A particle in a convex octagon

The vertices are A(0, 0), B(1, 0), C(6, 1), D(9, 4), E(8, 5), F(5, 5), G(3, 4) and H(0, 1). Bound the lowest eigenvalue λ of the continuum −∇² with hard walls.

Bounds are rounded outwards (lower ones down, upper ones up), and mean energies are rounded up. Gaps and errors come from the printed bounds.

Each side has a linear function d that vanishes on it, and a point's distance from it is d/|∇d|.

side | function | length | value at (5, 3) | length/distance
AB | d₁ = y | 1 | 3 | 1/3
BC | d₂ = 5y + 1 − x | √26 | 11 | 26/11
CD | d₃ = y + 5 − x | 3√2 | 3 | 2
DE | d₄ = 13 − x − y | √2 | 5 | 2/5
EF | d₅ = 5 − y | 3 | 2 | 3/2
FG | d₆ = x + 5 − 2y | √5 | 4 | 5/4
GH | d₇ = x + 1 − y | 3√2 | 3 | 2
HA | d₈ = x | 1 | 5 | 1/5

The area is S = 26, the perimeter P = 22.235, and the last column adds up to Q = 10.047. As d₂ + 3d₃ + 4d₆ = 36, the inradius is R ≤ 36/(√26 + 3√2 + 4√5) ≤ 1.969. With j = 2.4048255… the first zero of J₀, the classical inequalities for convex regions give:

name | inequality | bound
Hersch | λ ≥ (π/2R)² | 0.6364
Makai | λ ≥ (πP/4S)² | 0.4511
Faber–Krahn | λ ≥ πj²/S | 0.6987
Pólya–Szegő | λ ≤ j²Q/2S | 1.118
Pólya | λ ≤ (πP/2S)² | 1.805

Next, |∇ψ|² = (1/10)(∂xψ + 3∂yψ)² + (1/10)(3∂xψ − ∂yψ)². The longest chords in these directions are (3/2)×(1, 3) (between F and (7/2, 1/2)) and (3/2)×(3, −1) (between G and (15/2, 5/2)). On a chord t×v, the squared derivative along v costs at least π²/t², so λ ≥ π²(2/45 + 2/45) ≥ 0.8772.

Barta's bound is the infimum of −∇²φ/φ for a positive φ. With φ = d₁^0.8 d₂^0.2 d₃^0.8 d₄^0.8 d₅^0.3 d₆^0.7 d₇^0.3 d₈^0.8 that ratio is

0.16/d₁² + 4.16/d₂² + 0.32/d₃² + 0.32/d₄² + 0.21/d₅² + 1.05/d₆² + 0.42/d₇² + 0.16/d₈² − 1.6/(d₁d₂) − 1.28/(d₁d₃) + 1.28/(d₁d₄) + 0.48/(d₁d₅) + 2.24/(d₁d₆) + 0.48/(d₁d₇) − 1.92/(d₂d₃) + 1.28/(d₂d₄) + 0.6/(d₂d₅) + 3.08/(d₂d₆) + 0.72/(d₂d₇) + 0.32/(d₂d₈) + 0.48/(d₃d₅) + 3.36/(d₃d₆) + 0.96/(d₃d₇) + 1.28/(d₃d₈) − 0.48/(d₄d₅) − 1.12/(d₄d₆) + 1.28/(d₄d₈) − 0.84/(d₅d₆) − 0.18/(d₅d₇) − 1.26/(d₆d₇) − 1.12/(d₆d₈) − 0.48/(d₇d₈).

Exact Bernstein coefficients on 37 triangles show it to be at least 0.737. At (4.5, 2.7), where d = (2.7, 10, 3.2, 5.8, 2.3, 4.1, 2.8, 4.5), it is 0.7392. This bound is at least as good as Faber–Krahn's.

Crouzeix–Raviart elements prove λ₂ ≥ 1.69, so Temple's bound is mean − variance/(1.69 − mean). The trial states are d₁d₂d₃d₄d₅d₆d₇d₈ times a polynomial. The mean energy and variance below belong to the polynomial that is best for Temple, and Rayleigh's upper bound has its own.

degree | terms | mean | variance | Temple | Rayleigh | gap/Rayleigh | time
0 | 1 | 1.158 | 1.15 | no bound | 1.158 | – | 6 ms
1 | 3 | 1.138 | 1.14 | no bound | 1.129 | – | 7 ms
2 | 6 | 1.048 | 0.828 | no bound | 1.021 | – | 10 ms
4 | 15 | 1.0326 | 0.60829 | 0.1073 | 0.9920 | 89% | 20 ms
6 | 28 | 1.0249 | 0.4761 | 0.3090 | 0.9841 | 69% | 40 ms
8 | 45 | 1.0147 | 0.3925 | 0.4334 | 0.9816 | 56% | 60 ms

Lehmann–Goerisch with 996 quintic finite-element functions gives 0.9790633 ≤ λ ≤ 0.9790646. Measured from the latter, Temple's error at degree 8 is about 220 times Rayleigh's. At B, with 168.7°, ψ grows as r^1.07, but these polynomials as r².